An electron in a disc with a magnetic field: Temple and Lehmann bounds

In effective atomic units, H = ½(−i∇ + A)² acts in the 2D continuum region r < 4, with ψ = 0 at r = 4. The vector potential A_φ = 0.05r describes a uniform field B = 0.1. States go as e^(imφ). Enclose E, the lowest level with m = 1. Levels are counted within that sector.

Bounds, including intermediate ones, are rounded outwards (lower ones down, upper ones up). Gaps and percentages come from the printed numbers.

If E < ρ ≤ E₂, the second level, then (H − E)(H − ρ) ≥ 0. That gives Temple's E ≥ ⟨H⟩ − variance/(ρ − ⟨H⟩) whenever ⟨H⟩ < ρ. Here ½(m/r + A_φ)² = 0.5/r² + 0.05 + 0.00125r². Since 0.05 + 0.00125r² ≥ 0.05, and the second level without it is at least 1.538, E₂ ≥ 1.588. Rounding down, take ρ = 1.5.

Put r = 4x and write the radial function as r f(x). On 0 < x < 1,
  Hf = [−25x f″ − 75f′ + (40x + 16x³)f]/(800x).
The measure is x³ dx, and f needs f(1) = 0. The first three basis functions are
  f₁ = 1 − x²,  Hf₁ = 3/10 − (3/100)x² − (1/50)x⁴
  f₂ = x² − x⁴,  Hf₂ = −1/4 + (4/5)x² − (3/100)x⁴ − (1/50)x⁶
  f₃ = x⁴ − x⁶,  Hf₃ = −(3/4)x² + (31/20)x⁴ − (3/100)x⁶ − (1/50)x⁸
i, j | ⟨fᵢ, fⱼ⟩ | ⟨fᵢ, Hfⱼ⟩ | ⟨Hfᵢ, Hfⱼ⟩
1, 1 | 1/24 | 93/4000 | 21919/1200000
1, 2 | 1/60 | 137/12000 | 11913/700000
2, 2 | 1/120 | 743/84000 | 1289/52500
1, 3 | 1/120 | 71/10500 | 27703/1680000
2, 3 | 1/210 | 11/1680 | 138139/5040000
3, 3 | 1/336 | 559/100800 | 26831/800000

Alone, f₁ has ⟨H⟩ = 279/500 ≈ 0.558 and variance 0.1270. Subtracting 0.1270/0.942 ≈ 0.135 gives E ≥ 0.423.
The 2×2 secular equation 35000ε² − 91600ε + 37957 = 0 has roots 0.51619 and 2.1010 (rounded up), so E ≤ 0.51619. Lehmann's vector, which maximizes the Temple bound, is near
  f = 13f₁ − 7f₂ = 13 − 20x² + 7x⁴,
  Hf = 113/20 − (599/100)x² − (1/20)x⁴ + (7/50)x⁶,
with ⟨H⟩ = 13709/26500 ≈ 0.51732 and variance 0.002405. Subtracting 0.002405/0.9827 ≈ 0.00245 gives E ≥ 0.51487.
The 3×3 secular equation ε³ − 7.67667ε² + 12.6895ε − 4.63828 ≈ 0 has roots 0.51548, 1.6255 and 5.5358 (rounded up), so E ≤ 0.51548. Lehmann's vector is near
  f = 105f₁ − 82f₂ + 20f₃ = 105 − 187x² + 102x⁴ − 20x⁶,
  Hf = 52 − (335/4)x² + (784/25)x⁴ + (26/25)x⁶ − (2/5)x⁸,
with ⟨H⟩ ≈ 0.51551858 and variance 6.235e-5. Subtracting 6.235e-5/0.9845 ≈ 0.00006333 gives E ≥ 0.5154552.

More polynomials close the gap, which is given relative to Δ = E₂ − E ≈ 1.08:
functions | Ritz upper | Temple with Ritz's vector | Lehmann lower | gap/Δ | seconds
1 | 0.56 | 0.42 | 0.42 | 0.13 | 0.001
2 | 0.5162 | 0.5098 | 0.5149 | 0.0012 | 0.002
3 | 0.515471 | 0.515388 | 0.515456 | 1.4e-5 | 0.004
4 | 0.515465972 | 0.515465607 | 0.515465879 | 8.6e-8 | 0.006

The lower bound that each floor gives, with three functions (the last is min Hψ/ψ for a polynomial with one node):
floor | ρ | Lehmann
potential's minimum | 1.588 | 0.5154646
local energy | 1.59 | 0.5154648
At ρ = 1.5, raising the lower bound from 0.515456 to 0.515465879 closes 66% of the 3-function gap.

Local-energy bounds on the same level as the outer wall moves:
outer wall's r | lower | upper
2.8 | 0.9896 | 0.9897
3.6 | 0.6218 | 0.6219
4 | 0.5154 | 0.5155
5.2 | 0.3326 | 0.3327